Closed-form bounds for a C₁₈H₁₄ hydrocarbon with three hexagons in the Hubbard model

The molecule is C₁₈H₁₄, with the SMILES C=C1C=CC(=CC2=CC=CC=C2)C2=CC=CC=C12. Its 18 carbons, numbered in that order, have one π orbital each, and the 20 bonds are 1–2–…–12, 13–14–15–16–17–18, 2–18, 5–13, 7–12 and 13–18. The Hamiltonian is H = −t Σ hᵢⱼ + U Σ nᵢ↑nᵢ↓, where hᵢⱼ = Σσ (c†ᵢσ cⱼσ + h.c.) hops along a bond. Here t = 1 and U = 2, so energies are in units of t.

We bracket E₀, the lowest energy of this finite lattice model with 18 π electrons, from the bond graph and its spectrum. Working figures are rounded, while bounds come from interval arithmetic.

Bounds are rounded outwards (lower ones down, upper ones up), and working figures to the nearest. Gaps and percentages come from the printed bounds.

The graph is bipartite, with the nine atoms 1, 3, 5, 7, 9, 11, 14, 16 and 18 on one sublattice and nine on the other, so by Lieb's theorem the ground state has spin 0. Its adjacency matrix A has no zero eigenvalues, and the eigenvalues are ±x, where y = x² solves y⁹ − 20y⁸ + 163y⁷ − 706y⁶ + 1779y⁵ − 2682y⁴ + 2389y³ − 1180y² + 272y − 16 = 0. So x = 2.4188, 2.1202, 1.6999, 1.6152, 1.1804, 1 (twice), 0.8225 and 0.2926. Dropping the repulsion gives E₀ ≥ −2Σx ≥ −24.300.

At half filling the repulsion equals Σ(nᵢ − 1)². Give each atom all of its repulsion and half of each hop. Its d neighbours act as one orbital with hopping √d/2, so that star's lowest energy is 0.5 − √(0.25 + d). With one of degree 1, 12 of degree 2 and five of degree 3, E₀ ≥ −0.6181 − 12×1.0000 − 5×1.3028 = −19.1321.

Langer and Mattis's bound splits H − 9 by spin, into two copies of Tσ + 0.5Σsᵢ(nᵢσ − ½), where Tσ is one spin's hopping and sᵢ = 2nᵢ,−σ − 1 = ±1 is conserved. With s the diagonal matrix of those signs, each is at least −½tr√(A² + 0.25 − 0.5(As + sA)). Changing sign on one sublattice reverses only the last term, so by concavity it can be dropped:
E₀ ≥ 9 − tr√(A² + 0.25) ≈ 9 − 2(2.4699 + 2.1784 + 1.7719 + 1.6908 + 1.2819 + 2×1.1180 + 0.9626 + 0.5793) = −17.3416, and the certified bound is E₀ ≥ −17.342.

For upper bounds, let the two spins fill the negative levels of −A with opposite staggered potentials ±Δ. At Δ = 0.2, with ω = √(x² + Δ²), each eigenvalue ±x contributes −x²/ω to the hopping energy and Δ/ω to the total staggered moment.

x | eigenvalues | ω | x²/ω | Δ/ω
2.4188 | 2 | 2.4271 | 2.4105 | 0.0824
2.1202 | 2 | 2.1296 | 2.1108 | 0.0939
1.6999 | 2 | 1.7116 | 1.6883 | 0.1168
1.6152 | 2 | 1.6275 | 1.6030 | 0.1229
1.1804 | 2 | 1.1972 | 1.1638 | 0.1671
1.0000 | 4 | 1.0198 | 0.9806 | 0.1961
0.8225 | 2 | 0.8465 | 0.7992 | 0.2363
0.2926 | 2 | 0.3544 | 0.2416 | 0.5643

The hopping energy is −23.9568, and the moment per atom is m = 0.19732. Each atom's double occupancy is (1 − mᵢ²)/4, and uneven moments only lower the total, so this spin-density wave's repulsion is at most 9(1 − m²) ≈ 8.6496, and E₀ ≤ −15.307. A self-consistent unrestricted determinant reaches −15.376, with |n↑ − n↓| = 0.62 (1), 0.45 (6), 0.31 (3), 0.29 (4), 0.24 (2), 0.22 (5), 0.19 (8, 12), 0.17 (10), 0.14 (14, 17), 0.13 (7, 9, 11, 15, 16, 18) and 0.12 (13) on the atoms in brackets.

The free determinant Φ can also be mixed with Σ(nᵢ↑ − ½)(nᵢ↓ − ½)Φ. Φ's bond orders pᵢⱼ = (sign A)ᵢⱼ are 0.779 (1–2), 0.464 (2–3), 0.397 (2–18), 0.793 (3–4), 0.484 (4–5), 0.696 (5–6), 0.414 (5–13), 0.469 (6–7), 0.587 (7–8), 0.685 (8–9), 0.653 (9–10), 0.609 (13–14), 0.571 (13–18), 0.682 (14–15), 0.645 (15–16), 0.679 (16–17) and 0.616 (17–18) up to symmetry. Before rounding, they have Σp⁴ = 3.3308 over all pairs and Σp³ = 4.9092 over bonds. By Wick's theorem the new state has norm² v = (18 + 2×3.3308)/16 = 1.5414, and lies (24.2992 + 2×4.9092)/(4v) = 5.5335 above Φ. This two-state mixture has about −15.2992 + 2.76675 − √(2.76675² + 4v), and gives E₀ ≤ −16.250.

With the two-state mixture, −17.342 ≤ E₀ ≤ −16.250, a gap of 6.7% of that state's binding energy from separate atoms. The ground state is also a trial state at any other U′, with energy E₀ + (U′ − 2)D, where D = Σ⟨nᵢ↑nᵢ↓⟩. Langer and Mattis's bound is −22.197 at U′ = 0.5 and −12.294 at U′ = 4.5, so (−12.294 + 16.250)/2.5 ≤ D ≤ (−16.250 + 22.197)/1.5. The mean double occupancy D/18 therefore lies between 0.087 and 0.221.